Lower bounds from smaller clusters, for charges (−3, +4, +3, −3) of masses (10, 1.5, 1.5, 1)

Four point charges move in continuous three-dimensional space, with H = Σ pᵢ²/2mᵢ + Σᵢ<ⱼ qᵢqⱼ/rᵢⱼ and ħ = 1. Particles 1 to 4 have charges −3, +4, +3, −3 and masses 10, 1.5, 1.5, 1. E is the bottom of the spectrum, at zero total momentum. Labels such as 12 name groups of particles. Bound E by splitting H.

Bounds are rounded outwards (lower ones down, upper ones up), with each ν in the sums over pairs rounded down. Gaps, and percentages of them, come from the printed numbers.

If H is split into pieces, E is at least the sum of their ground energies. An attraction −g/r with kinetic energy νk²/2, where the momentum k is conjugate to the separation, has the ground energy −g²/(2ν). An isolated pair has ν = 1/mᵢ + 1/mⱼ:
attracting pairs | g | ν | energy alone
12 | 12 | 23/30 | −93.91
13 | 9 | 23/30 | −52.83
24 | 12 | 5/3 | −43.2
34 | 9 | 5/3 | −24.3

Drop the repulsions (14, 23) and divide each particle's kinetic energy equally among its attractions. Rounded down, the pairs get ν₁₂ = ν₁₃ = 0.3833; ν₂₄ = ν₃₄ = 5/6, so E ≥ −½[144/0.3833 + 81/0.3833 + 144/(5/6) + 81/(5/6)] ≥ −428.51. Better, particle 1 gives 0.55 to 12 and 0.45 to 13; 2 gives 0.96 to 12 and 0.04 to 24; 3 gives 0.72 to 13 and 0.28 to 34; 4 gives 0.67 to 24 and 0.33 to 34. Then ν₁₂ = 0.695; ν₁₃ = 0.525; ν₂₄ = 0.6966; ν₃₄ = 0.5166, and E ≥ −½[144/0.695 + 81/0.525 + 144/0.6966 + 81/0.5166] ≥ −362.50.

At zero total momentum p₁ can be eliminated, and any combination Σcₙpₙ with cⱼ − cᵢ = 1 (and c₁ = 0) is conjugate to the separation of i and j. A semidefinite program picks
k₁₂ = p₂ + 0.14p₃ + 0.36p₄, ν₁₂ = 0.685
k₁₃ = 0.095p₂ + p₃ + 0.285p₄, ν₁₃ = 0.623
k₂₄ = −0.253p₂ + 0.111p₃ + 0.747p₄, ν₂₄ = 1.09
k₃₄ = 0.077p₂ − 0.365p₃ + 0.635p₄, ν₃₄ = 0.872
To three decimals, Σνk² is 0.766p₂² + 0.766p₃² + 1.099p₄² + 0.2p₂·p₃ + 0.2p₂·p₄ + 0.201p₃·p₄, and twice the kinetic energy is 0.767p₂² + 0.767p₃² + 1.1p₄² + 0.2p₂·p₃ + 0.2p₂·p₄ + 0.2p₃·p₄. Unrounded, the latter minus the former is positive semidefinite. So E ≥ −½[144/0.685 + 81/0.623 + 144/1.09 + 81/0.872] ≥ −282.62.

A triple can also keep part of a repulsion. Each takes a positive part of the kinetic form, which fixes its three ν (rounded here, with their shares of the isolated values; the rest of each is spent in triples that lack that pair). Its energy is at least inf (hφ)/φ for its Hamiltonian h and any φ > 0 (Barta). Here log φ is a polynomial of 255 terms in compactified distances, and Bernstein expansions verify the infimum. With optimized shares:
123: potential −6.72/r₁₂ − 8.01/r₁₃ + 7.8/r₂₃, with ν₁₂ = 0.4068 (53%), ν₁₃ = 0.5717 (75%), ν₂₃ = 0.6080 (46%). Its pair 13 alone would have −56.11, and the triple is above −57.227.
124: potential −5.28/r₁₂ − 8.04/r₂₄ + 7.74/r₁₄, with ν₁₂ = 0.3574 (47%), ν₂₄ = 0.7930 (48%), ν₁₄ = 0.1428 (13%). Its pair 24 alone would have −40.76, and the triple is above −41.049.
134: potential −0.99/r₁₃ − 2.25/r₃₄ + 1.26/r₁₄, with ν₁₃ = 0.1263 (16%), ν₃₄ = 0.3402 (20%), ν₁₄ = 0.0599 (5.4%). Its pair 34 alone would have −7.440, and the triple is above −7.507.
234: potential −3.96/r₂₄ − 6.75/r₃₄ + 4.2/r₂₃, with ν₂₄ = 0.6800 (41%), ν₃₄ = 1.0739 (64%), ν₂₃ = 0.0631 (4.7%). Its pair 34 alone would have −21.21, and the triple is above −22.416.
So E ≥ −57.227 − 41.049 − 7.507 − 22.416 ≥ −128.20.

From above, 200 correlated Gaussians give E ≤ −118.22, in ball arithmetic. Relative to that energy:
pieces | E ≥ | gap | seconds
pairs, equal shares | −428.51 | 262% | –
pairs, tuned shares | −362.50 | 207% | –
pairs, mixed momenta | −282.62 | 139% | 0.03
triples | −128.20 | 8.4% | 97
Thus −128.20 ≤ E ≤ −118.22, from the row for triples. Triples close 94% of the gap that pairs leave.

The rest is uncertified. The triples' own trial energies add up to −127.18, so up to about 10% of their gap comes from bounding them, and the rest from the splitting. With the repulsions dropped, the best triples would give about −275. In the Gaussian state the repulsion is 9.99 (14) and 12.6 (23), or 14% of the pairs' gap of 164.40. Each triple's mean in that state exceeds its bound. The last column is the loss, relative to |E|, of the best splitting without that triple and its copies.
triple | mean | excess, over all copies | loss without it
123 | −52.894 | 4.333 | 32%
124 | −38.199 | 2.850 | 29%
134 | −6.705 | 0.802 | 1.6%
234 | −20.428 | 1.988 | 16%

The relaxations' optimal ⟨1/r⟩, beside the Gaussian state's:
pairs | coupling | pairs' optimum | triples' optimum | Gaussians
12 | −12 | 17.5 | 13 | 15.6
13 | −9 | 14.4 | 6.9 | 1.14
14 | +9 | dropped | 3.6 | 1.11
23 | +12 | dropped | 3.4 | 1.05
24 | −12 | 11.0 | 5.3 | 1.15
34 | −9 | 10.3 | 5.6 | 5.37